Casimir bounds for Cr₁₀ as a square trapezohedron

All 10 sites are Cr³⁺ (s = 3/2). H = Σ J Sᵢ·Sⱼ over 16 bonds (model values, cm⁻¹):
J = 20 on 1–9, 2–10, 3–9, 4–10, 5–9, 6–10, 7–9, 8–10
J = 8 on 1–2, 1–8, 2–3, 3–4, 4–5, 5–6, 6–7, 7–8
Bound E₀, the lowest of its 1,048,576 energies, by splitting H into solvable pieces.

Bounds are rounded outwards (lower ones down, upper ones up). Gaps, the slack and its shares come from the printed numbers.

If H is a sum of pieces, E₀ is at least the sum of their lowest eigenvalues. S(A) sums the spins on the sites A, so S(A)² = Σ s(s+1) + 2Σ Sᵢ·Sⱼ. Two such spins of sizes a and b, coupled to c (written a ⊗ b → c), have S(A)·S(B) = [c(c+1) − a(a+1) − b(b+1)]/2. Images are under the 16 symmetries generated by (2 8)(3 7)(4 6) and (1 2 3 4 5 6 7 8)(9 10).

Minimizing each bond, E₀ ≥ −8×8×(3/2)×(3/2 + 1) − 8×20×(3/2)×(3/2 + 1) = −840. That would need S₉·S(1,3,5,7) = −4×3.75 = −15, below its minimum −10.5.

A star is a site with some of its neighbours. A linear program shares the couplings among stars:
  16 S₉·S(1,3,5,7) ≥ −16×(3/2)×(6 + 1) = −168; likewise S₁₀·S(2,4,6,8)
  4 S₁·S(2,8,9) ≥ −4×(3/2)×(9/2 + 1) = −33 [8 images]
Pairs in several pieces get their full J: 2×4 = 8 on 1–2; 16 + 4 = 20 on 1–9 (and pairs equivalent by symmetry). So E₀ ≥ −2×168 − 8×33 = −600. Bicliques such as S(1,3)·S(2,9) gain nothing.

Any state's mean energy bounds E₀ from above. A collinear state with 2, 4, 6, 8, 9 down satisfies every bond and gives −8×45 − 8×18 = −504. In a coupled state Sᵢ acts as gᵢS(A) (projection theorem), with g = 1 at first. Joining A to B adds the energy K times the product S(A)·S(B), where K = Σ J gᵢgⱼ over the bonds between them:
  Align S(1,3,5,7) to 6: g = 1/4.
  Align S(2,4,6,8) to 6: g = 1/4.
  S(2,4,6,8) with S₁₀, 6 ⊗ 3/2 → 9/2: product (24.75 − 42 − 3.75)/2 = −10.5, K = 4×20×(1/4) = 20, energy −210; g scales by (42 − 10.5)/24.75 = 14/11 and −3/11.
  S(2,4,6,8,10) with S₉, 9/2 ⊗ 3/2 → 6: product (42 − 24.75 − 3.75)/2 = 6.75, K = 0, energy 0; g scales by (24.75 + 6.75)/42 = 3/4 and 1/4.
  S(1,3,5,7) with S(2,4,6,8,9,10), 6 ⊗ 6 → 0: product (0 − 42 − 42)/2 = −42, K = 8×8×(21/88)×(1/4) + 4×20×(1/4)×(1/4) = 97/11, energy −4074/11.
So E₀ ≤ −210 − 4074/11 = −6384/11, with S = 0.

method | certified E₀ | relative gap to −586.61
16 bonds | ≥ −840.00 | 43%
+ 54 stars | ≥ −600.00 | 2.3%
+ 8 bicliques | ≥ −600.00 | 2.3%
+ mixtures of S(A)², S(B)², S(A)·S(B) (0.1 s) | ≥ −600.00 | 2.3%
SDP, ⟨O†O⟩ ≥ 0 for O linear in the spins (7 moments, <0.1 s) | ≥ −840.01 | 43%
SDP, O quadratic (99 moments, 0.1 s) | ≥ −587.41 | 0.14%
collinear | ≤ −504.00 | 14%
coupled | ≤ −580.36 | 1.1%
matrix-product state (80 multiplets kept, S = 0, 0.8 s) | ≤ −586.61 | 0

Uncertified ⟨Sᵢ·Sⱼ⟩, averaged over images, in the matrix-product state (coupled state in brackets): −2.66 (−2.51) on 1–2, −2.60 (−2.63) on 1–9. The last split's slack, −586.61 + 600 = 13.39, divides among its pieces by how far their means in that state (from unrounded correlations) exceed their minima:
piece | mean | minimum | share with images
4 S₁·S(2,8,9) | −31.69 | −33 | 78%
16 S₉·S(1,3,5,7) | −166.54 | −168 | 22%